The order of the levels of a sum of two powers

In the continuum in three dimensions, H = −∇² + V(r) (ħ = 1, mass ½), with V(r) = r⁴ + √r. A level's label starts with its number of radial nodes plus one. In what order do the lowest levels come, and how short a proof does each step have?

Bounds are rounded outwards (lower ones down, upper ones up), and each staircase's heights away from the curve that it bounds, sometimes with an extra margin. Gaps between levels come from the printed numbers.

At a fixed energy ε, the reduced radial function obeys w″ = Qw, with Q = ℓ(ℓ + 1)/r² + (V − ε). By Sturm's theorem its zeros count the sector's levels below ε, and raising Q can only remove zeros. So a staircase above Q can prove that one level is below ε, and a staircase below Q that the next is above. The table lists consecutive levels from a validated integration, with the running number of states, not counting spin. It then gives the uncertified kinetic energy, the gap to the next level, between the middles of their intervals and relative to the lower one's kinetic energy, a separating ε, and the fewest steps found for the two staircases, with at most 60 each and round radii.

level | E between | states | ⟨T⟩ | gap | ε | steps
1s | 4.714 and 4.715 | 1 | 2.61 | 131% | 6 | 5 + 2
1p | 8.144 and 8.145 | 4 | 4.83 | 79% | 10 | 9 + 4
1d | 11.957 and 11.958 | 9 | 7.32 | 9.6% | 12.3 | 39 + 27
2s | 12.658 and 12.659 | 10 | 7.85 | 44% | 14 | 8 + 4
1f | 16.09 and 16.10 | 17 | 10.0 | 10% | 16.6 | 30 + 48
2p | 17.12 and 17.13 | 20 | 10.8 | 31% | 19 | 15 + 6
1g | 20.52 and 20.53 | 29 | 13.0 | 9.8% | 21.2 | 25 + 48
2d | 21.794 and 21.795 | 34 | 13.9 | 3.8% | – | none found
3s | 22.323 and 22.324 | 35 | 14.2 | – | – | –

Three of these pairs of staircases are written out below. On a step of height ±k², let a be k times its length. Then y = w′/w becomes k(y + k tanh a)/(k + y tanh a) for +k², and k(y − k tan a)/(k + y tan a) for −k². w starts at zero, and the last step adds a zero if it's entered with y < −k. A wall is an infinitely high step, which starts w at zero or ends the count. Each row gives the radius where a step ends, its height (proved in interval arithmetic), a, the new y and the zeros so far. The proof itself uses unrounded a and y.

For 1p < 10, Q = 2/r² − 10 + √r + r⁴, and a staircase above Q must give at least one zero:
r | height | a | y | zeros
0.215 | wall | – | ∞ | 0
0.4 | 33.74 | 1.075 | 7.342 | 0
0.57 | 3.16 | 0.3022 | 3.556 | 0
0.74 | −2.98 | 0.2935 | 1.870 | 0
1.25 | −5.16 | 1.158 | −1.153 | 0
1.45 | −3.42 | 0.3699 | −2.466 | 0
1.7 | 0.35 | 0.1479 | −6.135 | 0
2.25 | 17.53 | 2.303 | 4.655 | 1
∞ | wall | – | – | 1

For 1d > 10, Q = 6/r² − 10 + √r + r⁴, and a staircase below Q must give no zeros:
r | height | a | y | zeros
0.68 | 4.01 | 1.362 | 2.284 | 0
1.7 | −2.67 | 1.667 | −1.424 | 0
2.15 | 1.73 | 0.5919 | −1.708 | 0
∞ | 14.13 | – | k ≈ 3.759 | 0

For 2s < 14, Q = −14 + √r + r⁴, and a staircase above Q must give at least two zeros:
r | height | a | y | zeros
0.71 | −12.9 | 2.550 | −5.347 | 0
1.3 | −10 | 1.866 | 0.7710 | 1
1.5 | −7.7 | 0.5550 | −0.8098 | 1
1.65 | −5.3 | 0.3453 | −1.875 | 1
1.8 | −2.1 | 0.2174 | −3.074 | 1
2 | 3.5 | 0.3742 | −5.832 | 1
2.5 | 26.7 | 2.584 | 6.244 | 2
∞ | wall | – | – | 2

For 1f > 14, Q = 12/r² − 14 + √r + r⁴, and a staircase below Q must give no zeros:
r | height | a | y | zeros
0.84 | 4.42 | 1.766 | 2.229 | 0
1.75 | −2.94 | 1.560 | −1.291 | 0
2.05 | 0.61 | 0.2343 | −1.792 | 0
∞ | 7.94 | – | k ≈ 2.818 | 0

For 2p < 19, Q = 2/r² − 19 + √r + r⁴, and a staircase above Q must give at least two zeros:
r | height | a | y | zeros
0.13 | wall | – | ∞ | 0
0.24 | 99.8 | 1.099 | 12.49 | 0
0.34 | 16.3 | 0.4037 | 6.423 | 0
0.44 | −1.1 | 0.1049 | 3.838 | 0
0.54 | −7.9 | 0.2811 | 2.171 | 0
0.66 | −11.3 | 0.4034 | 0.5771 | 0
1.35 | −13.4 | 2.526 | 3.565 | 1
1.55 | −11.1 | 0.6663 | 0.5132 | 1
1.7 | −8.6 | 0.4399 | −0.8010 | 1
1.8 | −6.5 | 0.2550 | −1.596 | 1
1.9 | −4 | 0.2000 | −2.388 | 1
2.05 | 0.6 | 0.1162 | −3.572 | 1
2.2 | 6.4 | 0.3795 | −5.435 | 1
2.55 | 25.2 | 1.757 | 35.04 | 2
∞ | wall | – | – | 2

For 1g > 19, Q = 20/r² − 19 + √r + r⁴, and a staircase below Q must give no zeros:
r | height | a | y | zeros
0.86 | 9.51 | 2.652 | 3.115 | 0
1.1 | 0.04 | 0.04800 | 1.788 | 0
1.75 | −3.87 | 1.279 | −1.182 | 0
1.95 | −1.77 | 0.2661 | −2.037 | 0
2.15 | 2.11 | 0.2905 | −2.695 | 0
∞ | 8.16 | – | k ≈ 2.857 | 0